The first electron miniband of an InGaAs-based superlattice with four layers in 19 nm

At zero in-plane momentum, an electron's envelope u(z) has H = −(d/dz) p (d/dz) + V, with p = (38.1/m) meV nm² for a relative mass m. These model layers repeat without end:

layer | material | d (nm) | V (meV) | m
1 | In0.52Al0.48As | 2 | 520 | 0.075
2 | In0.53Ga0.47As | 8 | 0 | 0.043
3 | In0.52Al0.48As | 1 | 520 | 0.075
4 | InP | 8 | 240 | 0.08

Enclose miniband 1 for all Bloch vectors, in meV.

All bounds are rounded outwards (lower ones down, upper ones up). Widths, gaps and percentages come from the printed bounds.

A free (Neumann) cut lets u jump, so it can only lower the levels. A hard (Dirichlet) one forces u = 0, and can only raise them. Neither leaves any dependence on the Bloch vector. Cutting all four interfaces leaves boxes with levels V + p(jπ/d)², from j = 0 if free and j = 1 if hard. Here p ≈ 508.0, 886.0, 508.0, 476.25 and pπ²/d² ≈ 1253, 136.6, 5014, 73.44. Rounded outwards, the free levels start 0, 136 and the hard ones 137, 314.

Cutting through the middles of layers 1 and 3 leaves two wells.

between layers | lowest free levels ≥ | lowest hard levels ≤
1 and 3 | 48.355, 219.032 | 85.794, 348.383
3 and 1 | 267.110 | 294.956

Sorted, these put miniband 1 in [48.355, 85.794] and miniband 2 above 219.032, which proves a gap between them.

Each level is certified by a count. A layer's solution with end values u and w gives ⟨H − E⟩ = a(u² + w²) − 2buw, where q = √(|E − V|/p), a = pq cot qd and b = pq/sin qd (hyperbolic if E < V). Adding these forms gives an exact Schur complement, a cyclic matrix in which neighbouring interfaces couple by −b (the last by +b if u is antiperiodic). So the levels below E number Σ ⌊qd/π⌋, over layers with E > V, plus that matrix's negative pivots (Wittrick–Williams).

By Floquet theory the bottom of miniband 1 is the first periodic level. At E = 65.534, with p and q unrounded in the later columns:

layer | E − V | q | qd | a | b
1 | −454.466 | 0.9458 | 1.892 | 502.8550 | 148.3053
2 | 65.534 | 0.2720 | 2.176 | −166.5894 | 292.9475
3 | −454.466 | 0.9458 | 0.946 | 651.1603 | 439.4782
4 | −174.466 | 0.6053 | 4.842 | 288.2883 | 4.5495

From the interface before layer 1, the diagonal is 791.1433, 336.2656, 484.5709, 939.4486 and the corner entry −4.5495. These rounded entries have pivots 791, 308, 206, 0.025, of the same signs as the exact ones, so the count is 0 + 0 = 0 and the bottom is above 65.534.

The top of miniband 1 is the first antiperiodic level. At E = 65.594:

layer | E − V | q | qd | a | b
1 | −454.406 | 0.9458 | 1.892 | 502.8276 | 148.3149
2 | 65.594 | 0.2721 | 2.177 | −167.0207 | 293.2836
3 | −454.406 | 0.9458 | 0.946 | 651.1424 | 439.4863
4 | −174.406 | 0.6052 | 4.841 | 288.2388 | 4.5525

From the interface before layer 1, the diagonal is 791.0664, 335.8069, 484.1217, 939.3812 and the corner entry 4.5525. These rounded entries have pivots 791, 308, 205, −0.034, of the same signs as the exact ones, so the count is 0 + 1 = 1 and the top is below 65.594.

Bisecting on the same count gives the levels for each choice of cut:

cut at | bottom ≥ | top ≤ | excess over the last row's width | time
every interface | 0 | 137 | 2.3×10⁵% | –
every barrier | 48.355 | 85.794 | 6.3×10⁴% | 0.1 s
middle of layer 1 only | 60.5 | 70.7 | 1.7×10⁴% | 40 ms on average
middle of layer 2 only | 64 | 241 | 3.0×10⁵% | –
middle of layer 3 only | 52.2 | 79.0 | 4.5×10⁴% | –
middle of layer 4 only | 65.5192 | 65.6087 | 50% | –
no cut | 65.5342 | 65.5938 | – | 27 ms

The free cut in layer 3 loses about 13 at the bottom. Adding γu² just after it and subtracting γu² just before it changes nothing in the uncut crystal, but makes the bound 61.1050 at γ = −200, 65.4677 at γ = −390 and −786.3364 at γ = −790 meV nm. These γ are chosen from the uncut crystal's edge state, as about half, once and twice its p(du/dz)/u ≈ −395 there.

With no cut, the bottom is also at most 65.5343 and the top at least 65.5937, so the width lies in [0.0594, 0.0596]. Miniband 2 starts in [245.5413, 245.5414], so the gap above lies in [179.9475, 179.9477].